A three-state model of the dipole moment μ_z of phosphaethyne, bounded by hand

Phosphaethyne, HCP, is linear, in the order H–C–P along z. It has C–H = 1.08 Å and C–P = 1.54 Å. Take the Coulomb Hamiltonian Ĥ of 8 electrons (14 more are frozen) in 8 orbitals: 6σ² 7σ² 2π⁴ of Hartree–Fock (RHF) in cc-pVDZ, and the 4 virtual combinations closest to the STO-3G space. A is the dipole moment μ_z, Σqz over all charges q, about the centre of nuclear charge (in D).

Keep only the RHF determinant Φ and the normalized parts 2π² → 3π² of ĤΦ and 2π → 3π of AΦ. In that order, rounding defines a finite model. With rows separated by semicolons, the energy above Φ's, in 0.01 Eh, is
H = [0, 24, 0; 24, 97, 1; 0, 1, 58],
and A = −0.506 + 0.1B, with
B = [0, 0, 69; 0, −9, 84; 69, 84, −5].
Enclose ⟨B⟩ in the lowest eigenvector ψ of H, whose eigenvalue is E₀. Bounds are rounded outwards.

The bounds on s² and 2sΔ, and the second proof's energy U, are rounded up before they are used. Widths and the percentage come from the printed numbers.

Without its first row and column, H has Gershgorin discs that start at 97 − 1 = 96 and 58 − 1 = 57. By interlacing, its second eigenvalue is at least β = 57. The discs of B give −158 ≤ B ≤ 148. A trial vector with mean energy U and variance σ² is within an angle of ψ whose sine s obeys s² ≤ σ²/(σ² + (β − U)²). If B has mean b and variance Δ² in it, splitting ψ along and across it gives b − 2sΔ − s²(b + 158) ≤ ⟨B⟩ ≤ b + 2sΔ + s²(148 − b).

Φ itself has U = b = 0, σ² = 24² = 576 and Δ² = 69² = 4761. So s² ≤ 576/(576 + 57²) ≈ 0.151, 2sΔ ≤ 53.7, and ⟨B⟩ lies in [−78, 77].

First-order perturbation theory gives (1, −24/97, 0/58), and 20 times that rounds to v = (20, −5, 0). Then v·v = 425, Hv = (−120, −5, −5) and Bv = (0, 45, 960), so U = −2375/425 ≈ −5.58824, σ² = 14450/425 − U² ≈ 2.7716, b = −225/425 ≈ −0.529 and Δ² = 923625/425 − b² ≈ 2173. So s² ≤ 2.7716/(2.7716 + 62.588²) ≈ 0.000708, 2sΔ ≤ 2.49, and ⟨B⟩ lies in [−3.2, 2.1].

Correcting each entry but the first by its residual over H_ii − U gives (20, −5 + 32.9/102.6, 5/63.6), and 5 times that rounds to v = (100, −23, 0). Then v·v = 10529, Hv = (−552, 169, −23) and Bv = (0, 207, 4968), so U = −59087/10529 ≈ −5.611834, σ² = 333794/10529 − U² ≈ 0.20967, b = −4761/10529 ≈ −0.452 and Δ² = 24723873/10529 − b² ≈ 2348. So s² ≤ 0.20967/(0.20967 + 62.612²) ≈ 5.35×10⁻⁵, 2sΔ ≤ 0.709, and ⟨B⟩ lies in [−1.2, 0.3].

Correcting each entry but the first by its residual over H_ii − U gives (100, −23 − 39.9/102.6, 23/63.6), and 5 times that rounds to v = (500, −117, 2). Then v·v = 263693, Hv = (−2808, 653, −1) and Bv = (138, 1221, 24662), so U = −1480403/263693 ≈ −5.614115657, σ² = 8311274/263693 − U² ≈ 0.00045636, b = −24533/263693 ≈ −0.093 and Δ² = 609724129/263693 − b² ≈ 2312. So s² ≤ 0.00045636/(0.00045636 + 62.614²) ≈ 1.17×10⁻⁷, 2sΔ ≤ 0.0329, and ⟨B⟩ lies in [−0.126, −0.060].

A second proof needs no gap. If H + λB − L is positive, its mean in ψ gives λ⟨B⟩ ≥ L − E₀ ≥ L − U, with U = −5.61411 from the last v. Each L is just under the lowest eigenvalue of H + λB, found numerically, at the best of 12 round λ of each sign. For λ = 0.001 and L = −5.61429 that matrix is [5.61429, 24, 0.069; 24, 102.60529, 1.084; 0.069, 1.084, 63.60929]. Eliminating from the last row up, exactly but shown rounded, leaves [5.614215, 23.998824; 23.998824, 102.586817], and finally 5.614215 − 23.998824²/102.586817 ≈ 9×10⁻⁶. All pivots are positive, so ⟨B⟩ ≥ (−5.61429 + 5.61411)/0.001 = −0.18.

For λ = −0.001 and L = −5.61404 that matrix is [5.61404, 24, −0.069; 24, 102.62304, 0.916; −0.069, 0.916, 63.61904]. Eliminating from the last row up, exactly but shown rounded, leaves [5.613965, 24.000993; 24.000993, 102.609851], and finally 5.613965 − 24.000993²/102.609851 ≈ 4×10⁻⁶. All pivots are positive, so ⟨B⟩ ≤ (−5.61404 + 5.61411)/(−0.001) = −0.07.

The first proof's best interval is 1.7 times narrower than the second's. Together they put ⟨B⟩ in [−0.126, −0.07], and this model's ⟨A⟩ in [−0.5186, −0.513] D. Diagonalization (uncertified) gives E₀ = −5.61412, a second eigenvalue of 58.0 against β = 57, and ⟨B⟩ = −0.123, of whose size the width is 46%. With all ¹A₁ states of these orbitals, ⟨A⟩ would be −0.35; the bounds cover neither the truncation nor the rounding.